One electron on the bare nuclei of acetamide

The 9 nuclei of C₂H₅NO are fixed by this idealized Z-matrix, in bohr and degrees:
C1
C2 C1 2.85
N3 C2 2.55 C1 116
O4 C2 2.3 C1 123 N3 180
H5 C1 2.05 C2 109 N3 −115
H6 C1 2.05 C2 112 N3 5
H7 C1 2.05 C2 109 N3 125
H8 N3 1.9 C2 117 C1 175
H9 N3 1.9 C2 123 C1 10
One nonrelativistic electron in ℝ³ has H = −½Δ − Σ Zᵢ/rᵢ in atomic units. We enclose the deepest levels of this ion, C₂H₅NO³¹⁺.

Bounds are rounded outwards (lower ones down, upper ones up). Percentages come from the printed numbers.

Near a nucleus Z, the other 8 attract by Φ + U₁ + U₂ + …, where the multipole Uₗ has the angular mean square (Mₗrˡ)²/(2l+1), so M₁ is the field. Its 1s level should be near e = −Z²/2 − Φ. Distances are shown rounded, but all sums use them unrounded.
C1: Φ = 6/2.85 + 7/4.58 + 8/4.53 + 3×1/2.05 + 1/6.31 + 1/4.94 ≈ 7.222, so e ≈ −25.222. The fields, 0.74 from C2, 0.39 from O4, 0.33 from N3, 0.24 from H5 and 4 more, combine to M₁ = 1.18; M₂ = 0.260 and M₃ = 0.208.
C2: Φ = 6/2.85 + 7/2.55 + 8/2.3 + 2×1/4.02 + 1/4.09 + 1/3.81 + 1/3.92 ≈ 9.589, so e ≈ −27.589. The fields, 1.5 from O4, 1.1 from N3, 0.74 from C1, 0.069 from H8 and 4 more, combine to M₁ = 0.493; M₂ = 0.765 and M₃ = 0.444.
N3: Φ = 6/4.58 + 6/2.55 + 8/4.22 + 1/5.85 + 1/4.76 + 1/5.97 + 2×1/1.9 ≈ 7.158, so e ≈ −31.658. The fields, 0.92 from C2, 0.45 from O4, 0.29 from C1, 0.28 from H8 and 4 more, combine to M₁ = 1.35; M₂ = 0.492 and M₃ = 0.239.
O4: Φ = 6/4.53 + 6/2.3 + 7/4.22 + 1/5.20 + 1/6.19 + 1/5.09 + 1/4.61 + 1/5.95 ≈ 6.525, so e ≈ −38.525. The fields, 1.1 from C2, 0.39 from N3, 0.29 from C1, 0.047 from H8 and 4 more, combine to M₁ = 1.85; M₂ = 0.598 and M₃ = 0.225.

Cutting space into disjoint balls and their exterior, with Neumann conditions, lowers every level. For a nucleus alone in a ball of radius d, the slopes of hydrogen's regular s and p solutions at Zd give floors, in units of Z²: O (d = 1) has its first two levels above −0.501×64 and −0.159×64; N (d = 0.8) has its first two levels above −0.503×49 and −0.181×49; C (d = 0.9) has its first two levels above −0.504×36 and −0.183×36; H (d = 0.6) has no level under −2.557. In C2's ball the others attract by at most Σ Z/(distance − 0.9) ≈ 6/1.95 + 7/1.65 + 8/1.4 + 2×1/3.12 + 1/3.19 + 1/2.91 + 1/3.02, which rounds up to 14.7. The exterior's potential is harmonic, so it is lowest on some ball's surface. For each ball, here are that attraction, the floors under its first two levels, and the floor under the potential on its surface.
ball | others | first | second | surface
C1 | 10.3 | −28.5 | −16.9 | −17.0
C2 | 14.7 | −32.9 | −21.3 | −21.4
N3 | 9.9 | −34.6 | −18.8 | −18.7
O4 | 9.7 | −41.8 | −19.9 | −17.7
H8 (the worst H) | 11.2 | −13.8 | – | −12.9
So at most 4 levels lie under ρ = −21.4, set by C2's surface, and the ground energy is at least −41.8, against −512 for the united atom.

With that count, Temple's lower bound lies about σ²/(−21.4 − e) under the energy of a trial function with variance σ². A plain 1s has σ² ≈ M₁²/Z² + 9M₂²/2Z⁴ + 45M₃²/Z⁶. The factor 1 + Σ Uₗ(1/(lZ²) + r/((l+1)Z)), over l ≤ L, cancels those multipoles and gains about 9M₁²/4Z⁴ + 15M₂²/2Z⁶ + 525M₃²/8Z⁸.
C1: σ² ≈ 1.18²/36 + 0.260²/288 + 0.208²/1037 ≈ 0.039, and with every remainder bounded it is at most 0.040, costing 0.040/3.82 = 0.010. Polarizing gains 0.0024 + 1.1×10⁻⁵ + 1.7×10⁻⁶, and leaves σ² ≤ 0.00052, 0.00013, 7.1×10⁻⁵ for L = 1, 2, 3.
C2: σ² ≈ 0.493²/36 + 0.765²/288 + 0.444²/1037 ≈ 0.0090, and with every remainder bounded it is at most 0.0093, costing 0.0093/6.19 = 0.0015. Polarizing gains 0.00042 + 9.4×10⁻⁵ + 7.7×10⁻⁶, and leaves σ² ≤ 0.0025, 0.00028, 3.6×10⁻⁵ for L = 1, 2, 3.
N3: σ² ≈ 1.35²/49 + 0.492²/534 + 0.239²/2614 ≈ 0.038, and with every remainder bounded it is at most 0.038, costing 0.038/10.3 = 0.0037. Polarizing gains 0.0017 + 1.5×10⁻⁵ + 6.5×10⁻⁷, and leaves σ² ≤ 0.00064, 6.0×10⁻⁵, 3.1×10⁻⁵ for L = 1, 2, 3.
O4: σ² ≈ 1.85²/64 + 0.598²/910 + 0.225²/5825 ≈ 0.054, and with every remainder bounded it is at most 0.054, costing 0.054/17.1 = 0.0032. Polarizing gains 0.0019 + 1.0×10⁻⁵ + 2.0×10⁻⁷, and leaves σ² ≤ 0.00057, 4.3×10⁻⁵, 3.0×10⁻⁵ for L = 1, 2, 3.

Lehmann's method treats the 4 functions together: if (H−λ)(H−ρ) is negative on the span of m of them, m levels lie between λ and ρ. Terms between sites are bounded by Cauchy–Schwarz. This and Ritz's upper bounds take 0.4 s of interval arithmetic. The table has each level's enclosure without polarization, its widths before rounding as L grows, and the best enclosure.
level | near | L=0 | widths at L=1, 2, 3 | best | width/Φ
1 | O4 | [−38.5281, −38.5249] | 3×10⁻⁵, 2×10⁻⁶, 2×10⁻⁶ | [−38.526795, −38.526792] | 5×10⁻⁵%
2 | N3 | [−31.6619, −31.6581] | 6×10⁻⁵, 6×10⁻⁶, 3×10⁻⁶ | [−31.659877, −31.659873] | 6×10⁻⁵%
3 | C2 | [−27.5903, −27.5887] | 0.0004, 5×10⁻⁵, 7×10⁻⁶ | [−27.589250, −27.589242] | 8×10⁻⁵%
4 | C1 | [−25.233, −25.221] | 0.0001, 3×10⁻⁵, 2×10⁻⁵ | [−25.22427, −25.22424] | 0.0004%

The C levels spread over at least 2.36, from C2 up to C1. To more digits C1's e is in [−25.2217852, −25.2217851], so level 4 lies between 0.00245 and 0.00249 below it. The balls' −41.8 was 8.5% too low.